A Delsarte–Yudin test of 3 mutually unbiased bases in dimension 9 as a ground state of 1/(r² + 1)² on ℂP⁸

N = 27 pure states of a system with 9 levels act as classical particles. Unit vectors x and y have the distance r = √(1 − |⟨x,y⟩|²). The energy E sums 1/(r² + 1)² over all 351 pairs, and E₀ is its minimum. The candidate is 3 of the 10 mutually unbiased bases that are known to exist here.

Bounds are rounded outwards (lower ones down, upper ones up). Unlike other decimals, differences from a bound (also as percentages) use its printed value.

A vector is orthogonal to the 8 others of its basis, and has squared overlap 1/9 with the 18 in other bases.

With t = |⟨x,y⟩|², a pair has f(t) = 1/(2 − t)². The zonal polynomials of ℂP⁸ are P₁ = (9t − 1)/8, P₂ = (55t² − 20t + 1)/36, P₃ = (286t³ − 198t² + 33t − 1)/120, … Decimals are calculated from unrounded values, and then rounded.
t | partners n | f | P₁ | P₂ | P₃
0 | 8 | 1/4 | −1/8 | 1/36 | −1/120
1/9 | 18 | 81/289 | 0 | −11/729 | 56/10935
So E/N = ½ Σ n f = 1018/289. The candidate's structure factors S_k = 1 + Σ n P_k are S₁ = 0, S₂ = 77/81, S₃ = 1246/1215, so it's a 1-design. Any configuration's S_k are sums of squares, and for h = Σ c_k P_k,
2E/N = 27c₀ − h(1) + Σ n (f − h) + Σ_(k≥1) c_k S_k.
A bound needs h ≤ f and c₁, c₂, … ≥ 0.

Interpolating f at its own 0, 1/9, 1/9 gives Newton coefficients 1/4, 315/1156, 4293/19652, and h = 6938/24565 + (15740/54043) P₁ + (38637/270215) P₂. It proves E₀/N ≥ 3.45452, and misses the candidate by (c₂S₂)/2 ≈ 0.0680.

With S₁ = 0 the 26 partners have the mean t = 1/13, so Jensen's inequality suggests a tangent there. At t = 1/13, f = 169/625 and f′ = 4394/15625, so the tangent is h = 39377/140625 + (35152/140625) P₁. The slack f − h = (169/15625)(t − 1/13)²(77 − 26t)/(2 − t)² is nonnegative on [0, 1). Hence E₀/N ≥ (27c₀ − h(1))/2 = (27 × 39377/140625 − 8281/15625)/2, and
3.51520 ≤ E₀/N ≤ 3.52250.

These bounds differ by 0.00730, which is 4.7% of the 0.155 saved over random positions. Of the slack, 67.6% comes from t = 0 and 32.4% from t = 1/9. The candidate is not a ground state: numerical descent reaches a verified E/N ≤ 3.51523, which is below the candidate's E/N by 0.00726, or 99% of the gap. So 3.51520 ≤ E₀/N ≤ 3.51523.